Bounds on the spread of a π₁ hole in 1,2,4-triazine

1,2,4-Triazine, C₃H₃N₃, is the planar ring N–N–CH–N–CH–CH, numbered 1 to 6 in that order. The ring atoms lie on a circle in the yz plane, with z pointing from its centre to N1 and numbers increasing from +z towards +y, and outside bonds are radial. It has N1–N2 = 1.33, N2–C3 = 1.33, C3–N4 = 1.33, N4–C5 = 1.32, C5–C6 = 1.41, C6–N1 = 1.33 and C–H = 1.09 Å. Ĥ is the Coulomb Hamiltonian of 6 π electrons (36 more are frozen) in 6 orbitals: π₁² π₂² π₃² of Hartree–Fock (RHF) in cc-pVDZ, and the 3 virtual π combinations closest to the STO-3G space. Its rounded integrals define a finite-basis problem, not the continuum one. Energies are in eV, with totals counted from E(RHF) = −278.658 Eh. The Fock levels are π₁ −16.48 (21% on N2), π₂ −12.31 (38% on N4), π₃ −10.87 (33% on C6), π₄ 4.15 (30% on N1), π₅ 5.09 (37% on C3) and π₆ 10.92 (20% on C5). Percentages are uncertified weights of orbitals on atoms and, below, of vectors in excitations i → a of the RHF determinant (only the largest are listed).

ψ is the lowest of 175 ¹A′ states (in Cs). An electron is suddenly removed from π₁. Bound the probability F(t) that the ion is left less than t above ψ, from k Lanczos steps on the normalized hole state. Their diagonal and off-diagonal elements a_k and b_k are fixed by its first 2k energy moments (ψ comes from an untimed, verified diagonalization). Bounds are rounded outwards. Widths are taken from the printed bounds; other table entries, intermediate steps and diagnostics use unrounded values.

The π₁ spin orbital has occupation 0.9785, and its hole spreads over 210 ²A″ states with mean a₁ = 16.959, against Koopmans' 16.48. The variance, b₁² = 3.214², is 26% π₂ π₃ → π₄, 16% π₂² → π₄ and 15% π₂ π₃ → π₅. By Cantelli, F(13) ≤ 3.214²/(3.214² + 3.959²) ≈ 0.398 and F(25) ≥ 8.041²/(3.214² + 8.041²) ≈ 0.862.

With a₂ = 22.678 and b₂ = 6.374, the orthonormal polynomials at t = 19 are p₁ = 2.041/3.214 = 0.6350 and p₂ = (−3.678×0.6350 − 3.214)/6.374 = −0.8707. So a line at 19 can hold at most 1/(1 + 0.6350² + 0.8707²) ≈ 0.463. It does so when the Lanczos matrix is extended to 3×3 with the diagonal element 19 − 6.374×0.6350/(−0.8707) ≈ 23.6, which gives the rounded weights 0.5081 at 14.3, 0.4626 at 19 and 0.0294 at 29.9. By the Chebyshev–Markov–Stieltjes inequalities, its weight below t, without and with that line, encloses the true one: F(19) is in [0.507, 0.971]. No gap is needed.

The chain goes on with (a, b) = (34.6, 6.6), (39.7, 12.8), …, and 32 steps take 3 ms. The table bounds F(t), and its last row the most that any cell of a fine partition of the energy axis can hold:
t | k = 1 | k = 2 | k = 4 | k = 8 | k = 16 | k = 32
13 | [0, 0.398] | [0, 0.229] | [0, 0.019] | [0, 0.001] | [0, 0.001] | [0, 0.001]
15 | [0, 0.730] | [0, 0.703] | [0, 0.697] | [0, 0.695] | [0, 0.692] | [0, 0.001]
16 | [0, 0.919] | [0.006, 0.895] | [0.484, 0.743] | [0.666, 0.708] | [0.691, 0.699] | [0.695, 0.696]
17 | [0, 1] | [0.147, 0.938] | [0.625, 0.755] | [0.685, 0.715] | [0.694, 0.701] | [0.695, 0.696]
18 | [0.094, 1] | [0.352, 0.957] | [0.664, 0.774] | [0.690, 0.729] | [0.695, 0.711] | [0.695, 0.700]
19 | [0.287, 1] | [0.507, 0.971] | [0.681, 0.809] | [0.693, 0.761] | [0.696, 0.744] | [0.707, 0.720]
21 | [0.612, 1] | [0.686, 0.992] | [0.702, 0.978] | [0.709, 0.966] | [0.727, 0.933] | [0.743, 0.810]
25 | [0.862, 1] | [0.865, 1] | [0.959, 0.997] | [0.970, 0.996] | [0.977, 0.994] | [0.983, 0.993]
any one line | ≤ 1 | ≤ 0.90 | ≤ 0.73 | ≤ 0.71 | ≤ 0.70 | ≤ 0.70

Diagonalization (uncertified) finds the main lines 0.70 at 15.00 (67% π₁ hole), 0.023 at 19.27 (37% π₂² → π₄), 0.029 at 21.05 (27% π₂ π₃ → π₄) and 0.18 at 21.27 (23% π₂² → π₄). The widest interval left, at t = 21, is 0.05 eV from the line at 21.05. By k = 32, at least 30% of the π₁ hole is provably outside its strongest line.

For each hole, the same bounds on F at a window's two ends bound the weight in it:
hole | occupation | a₁ | b₁ | k | heaviest Ritz line | window | weight in it
π₁ | 0.979 | 16.96 | 3.21 | 32 | 0.696 at 15.00 | 13 to 17 | [0.695, 0.696]
π₂ | 0.952 | 13.26 | 3.53 | 32 | 0.917 at 12.26 | 10 to 14 | [0.917, 0.918]
π₃ | 0.956 | 11.74 | 2.92 | 32 | 0.949 at 11.11 | 9 to 13 | [0.949, 0.950]